Ranking 4 shapes of H₆⁵⁺

Shape I: Sites 1–6 are fixed at (0,0,0), (0,1,0), (1,1,0), (1,1,1), (1,2,1) and (2,2,1), in units of 2.2.
Shape II: Sites 1–6 are fixed at (0,0,1), (0,1,1), (0,2,1), (1,1,1), (2,1,0) and (2,1,1), in units of 2.2.
Shape III: Sites 1–6 are fixed at (0,1,1), (1,0,1), (1,1,0), (1,1,1), (1,1,2) and (1,1,3), in units of 2.2.
Shape IV: Sites 1–6 are fixed at (0,0,0), (0,1,0), (1,1,0), (1,1,1), (2,1,1) and (2,2,1), in units of 2.2.
Each site holds a proton. An electron in ℝ³ has H = −½Δ − Σ Zᵢ/rᵢ in atomic units, Zᵢ being the 6 charges and rᵢ its distances to them. How do I, II, III and IV rank by the ground energy E, and by E + U with the nuclear repulsion U?

Bounds are rounded outwards (lower ones down, upper ones up). Differences and the percentage come from the printed bounds.

First, each one's point group, its repulsion, and the upper bound from an atomic orbital exp(−Zᵢrᵢ) on the best site:
I (C₂): U = 5/2.2 + 4/√9.68 + 3/√14.52 + 2/√29.04 + 1/6.6 is in [4.8683, 4.8684]. Site 3 feels the potential 2/2.2 + 2/3.11 + 1/3.81 ≈ 1.81, and gives E ≤ −2.27.
II (Cs): U = 5/2.2 + 3/√9.68 + 2/4.4 + 3/√24.2 + 2/√29.04 is in [4.6724, 4.6725]. Site 4 feels the potential 2/2.2 + 3/3.11 ≈ 1.87, and gives E ≤ −2.32.
III (Cs): U = 5/2.2 + 5/√9.68 + 2/4.4 + 2/√24.2 + 1/6.6 is in [4.8924, 4.8925]. Site 4 feels the potential 4/2.2 + 1/4.4 ≈ 2.05, and gives E ≤ −2.47.
IV (Ci): U = 5/2.2 + 4/√9.68 + 2/√14.52 + 1/√24.2 + 2/√29.04 + 1/6.6 is in [4.8091, 4.8092]. Site 3 is as in I.

By Lieb's monotonicity theorem, E can't fall if none of the 15 distances shrinks.
E(I) ≤ E(IV): going from one to the other stretches R₂₅ from 3.81 to 4.92.

Write E = −k²/2. Relative to −½Δ + k²/2, each k/rᵢ has the eigenvalue 1/n on the nth shell of Sturmians (hydrogen orbitals with exponent k) about its site. Raising these to 1/(N+1) past shell N can only strengthen the attraction, and dropping them only weaken it, so finite matrices enclose E (Birman–Schwinger). The table has these enclosures, and how many of the 6 pairs they order.
N | I | II | III | IV | by E | by E+U | time
2 | [−3.64, −1.49] | [−3.64, −1.41] | [−3.66, −1.53] | [−3.64, −1.46] | 0 | 0 | 60 ms
4 | [−2.64, −2.20] | [−2.59, −2.11] | [−2.72, −2.31] | [−2.62, −2.16] | 0 | 0 | 80 ms
6 | [−2.546, −2.468] | [−2.482, −2.394] | [−2.63, −2.52] | [−2.519, −2.438] | 2 | 2 | 0.2 s
8 | [−2.532, −2.506] | [−2.465, −2.435] | [−2.613, −2.585] | [−2.504, −2.476] | 6 | 5 | 0.7 s
10 | [−2.528, −2.514] | [−2.460, −2.444] | [−2.609, −2.595] | [−2.499, −2.485] | 6 | 6 | 3.1 s

With the best bounds above, the differences in E are I − III in [0.067, 0.095], IV − I in [0.015, 0.043] and II − IV in [0.025, 0.055]. So III < I < IV < II. The widest enclosure is 12% of the least difference between III and II, 0.135. The single orbitals wrongly put II below I and II below IV. The differences in E + U are III − II in [0.054, 0.086], IV − III in [0.012, 0.041] and I − IV in [0.016, 0.045]. So II < III < IV < I. III beats I and III beats IV in spite of more repulsion.